Consistent marginals for the spin-(½, 1) XXZ chain with a field along z

Each cell n ∈ ℤ has spins aₙ and bₙ of lengths ½ and 1 (ħ = 1), and

H = Σₙ [aˣₙbˣₙ + aʸₙbʸₙ + bˣₙaˣₙ₊₁ + bʸₙaʸₙ₊₁ + 3 (aᶻₙbᶻₙ + bᶻₙaᶻₙ₊₁) − 0.5 (aᶻₙ + bᶻₙ)].

Bound the ground-state energy per cell, e, by requiring a cluster's density matrix to look translation invariant.

Gaps and percentages come from the printed, rounded numbers, unless stated otherwise.

On the consecutive sites a₁, b₁, a₂, b₂ (written a₁…b₂), sharing each term equally among its copies gives

K = (1/2) (aˣ₁bˣ₁ + aʸ₁bʸ₁ + aˣ₂bˣ₂ + aʸ₂bʸ₂) + bˣ₁aˣ₂ + bʸ₁aʸ₂ + (3/2) (aᶻ₁bᶻ₁ + aᶻ₂bᶻ₂) + 3 bᶻ₁aᶻ₂ − (1/4) (aᶻ₁ + aᶻ₂ + bᶻ₁ + bᶻ₂),

whose translates add up to H. The lowest sectors of K begin at −2.978 for total Sᶻ = −1 (8 states), −2.728 for 0 (10) and −3.4784 for 1 (8). So e ≥ −3.4784 (bounds are verified and rounded outwards). Averaged over translations, the true state has the same reduced density matrix (marginal) on a₁b₁ and a₂b₂, and minimizing ⟨K⟩ under that condition raises the bound to −3.4205. To see what matters, each row below requires one more operator to have the same mean on all its copies in the cluster. Each was picked for its gain and simplicity, from up to 13 tried at that step.

operator | copies' means in the previous optimal density matrix | e ≥ | part of the full gain so far | lost if only this row is dropped (from unrounded values)
bᶻₙ | 0.914, 0.991 | −3.4390 | 68% | 3%
aᶻₙbᶻₙ | −0.482, −0.460 | −3.4219 | 98% | 32%
(bᶻₙ)² | 0.964, 0.980 | −3.4205 | 100% | 2%

The multipliers of these conditions add terms that cancel between translates. Rounded, they give the certificate

K′ = 0.5 (aˣ₁bˣ₁ + aʸ₁bʸ₁) + 0.5 (aˣ₂bˣ₂ + aʸ₂bʸ₂) + bˣ₁aˣ₂ + bʸ₁aʸ₂ + 0.25 aᶻ₁bᶻ₁ + 2.75 aᶻ₂bᶻ₂ + 3 bᶻ₁aᶻ₂ − 0.25 aᶻ₁ − 0.25 aᶻ₂ − 1.25 bᶻ₁ + 0.75 bᶻ₂ − 0.5 (bᶻ₁)² + 0.5 (bᶻ₂)².

On |½, 1, ½, −1⟩, |½, 1, −½, 0⟩, |½, 0, ½, 0⟩, |½, 0, −½, 1⟩, |½, −1, ½, 1⟩, |−½, 1, ½, 0⟩, |−½, 1, −½, 1⟩, |−½, 0, ½, 1⟩ the matrix is [[−2, 0.25√2, 0, 0, 0, 0, 0, 0], [0.25√2, −3.125, 0.5√2, 0, 0, 0, 0, 0], [0, 0.5√2, −0.25, 0.25√2, 0, 0.25√2, 0, 0], [0, 0, 0.25√2, −0.125, 0.5√2, 0, 0.25√2, 0], [0, 0, 0, 0.5√2, 1.5, 0, 0, 0.25√2], [0, 0, 0.25√2, 0, 0, −0.375, 0.25√2, 0], [0, 0, 0, 0.25√2, 0, 0.25√2, −3.25, 0.5√2], [0, 0, 0, 0, 0.25√2, 0, 0.5√2, 2.625]]. The lowest sectors of K′ begin at −3.42305 for total Sᶻ = 0, −3.42351 for 1 and −3.379 for 2. So e ≥ −3.4236. The last row's −3.4205 uses the multipliers before rounding, in a separate certificate.

On b₁…b₃, equal shares give −3.44585, and equal marginals on b₁a₂b₂ and b₂a₃b₃ give −3.41584.

operator | copies' means in the previous optimal density matrix | e ≥ | part of the full gain so far | lost if only this row is dropped (from unrounded values)
(bᶻₙ)²aᶻₙ₊₁ | −0.473, −0.462 | −3.44336 | 8% | 2%
aᶻₙ(bᶻₙ)² | −0.457, −0.478 | −3.41696 | 96% | 2%
(bᶻₙ)² | 0.975, 0.970, 0.975 | −3.41668 | 97% | 2%
aˣₙbˣₙ + aʸₙbʸₙ | −0.165, −0.168 | −3.41656 | 98% | 0.6%
bˣₙaˣₙ₊₁ + bʸₙaʸₙ₊₁ | −0.169, −0.164 | −3.41637 | 98% | 0.6%

Rounded, the multipliers of these conditions give

K″ = 0.59 (aˣ₂bˣ₂ + aʸ₂bʸ₂) + 0.41 (aˣ₃bˣ₃ + aʸ₃bʸ₃) + 0.41 (bˣ₁aˣ₂ + bʸ₁aʸ₂) + 0.59 (bˣ₂aˣ₃ + bʸ₂aʸ₃) + 1.5 aᶻ₂bᶻ₂ + 1.5 aᶻ₃bᶻ₃ + 1.5 bᶻ₁aᶻ₂ + 1.5 bᶻ₂aᶻ₃ − 0.25 aᶻ₂ − 0.25 aᶻ₃ − 0.17 bᶻ₁ − 0.16 bᶻ₂ − 0.17 bᶻ₃ − 1.12 (bᶻ₁)²aᶻ₂ + 1.12 (bᶻ₂)²aᶻ₃ + 1.12 aᶻ₂(bᶻ₂)² − 1.12 aᶻ₃(bᶻ₃)² + 0.33 (bᶻ₁)² − 0.66 (bᶻ₂)² + 0.33 (bᶻ₃)².

The lowest sectors of K″ begin at −3.406 for total Sᶻ = 0, −3.413 for 1 and −3.416453 for 2. So e ≥ −3.41646. The last row's −3.41637 uses the multipliers before rounding, and the full −3.41584 uses all the conditions, in separate certificates.

Matrix-product states of bond dimension χ give e ≤ −3.41531 (χ = 2), −3.415695 (χ = 4) and −3.415697 (χ = 8 to 32). The best product state found has −3.250000, so the correlation energy is about 0.165697. The table's three lower bounds impose no condition, equal means for the terms of H, and equal marginals. The gap from the third to −3.415697 is given relative to the correlation energy.

best cluster tried of each length | states | no condition | terms of H | marginals | gap | time
b₁a₂b₂ | 18 | −3.474 | −3.474 | −3.474 | 35% | 0.05 s
a₁…b₂ | 36 | −3.4784 | −3.4205 | −3.4205 | 2.9% | 0.07 s
b₁…b₃ | 108 | −3.44585 | −3.41594 | −3.41584 | 0.086% | 0.09 s
a₁…b₃ | 216 | −3.456 | −3.41588 | −3.41584 | 0.086% | 0.1 s
a₁…a₄ | 432 | −3.467 | −3.415730 | −3.415703 | 0.0036% | 0.7 s

Hence −3.415703 ≤ e ≤ −3.415697. The lower bound comes from the marginals on a₁…a₄, by a separate certificate that is not printed.

uncertified mean | optimum on 4 spins | on 7 | trial state
aˣₙbˣₙ + aʸₙbʸₙ | −0.173 | −0.165 | −0.165
bˣₙaˣₙ₊₁ + bʸₙaʸₙ₊₁ | −0.173 | −0.165 | −0.165
aᶻₙbᶻₙ | −0.471 | −0.473 | −0.473
bᶻₙaᶻₙ₊₁ | −0.471 | −0.473 | −0.473
aᶻₙ | −0.469 | −0.472 | −0.472
bᶻₙ | 0.969 | 0.972 | 0.972
(bᶻₙ)² | 0.970 | 0.973 | 0.973

The optimum has entropy under 0.01 bits on a₁…b₂ but 0.23 on a₁b₁, a drop that no translation-invariant state can have. On a₁…a₄ the drop is 0.029 bits.

With coefficient g on O = aᶻₙ + bᶻₙ, equal marginals within a₁…a₄ and freshly optimized trial states with χ ≤ 16 give:

g | e ≥ | e ≤ | product state | gap | ⟨O⟩ at the optimum | in the trial state
−0.25 | −3.290703 | −3.290697 | −3.125000 | 0.0036% | 0.500 | 0.500
−0.5 | −3.415703 | −3.415697 | −3.250000 | 0.0036% | 0.500 | 0.500
−0.75 | −3.540703 | −3.540697 | −3.375000 | 0.0036% | 0.500 | 0.500
−1 | −3.665703 | −3.665697 | −3.500000 | 0.0036% | 0.500 | 0.500
−1.5 | −3.915703 | −3.915697 | −3.750000 | 0.0036% | 0.500 | 0.500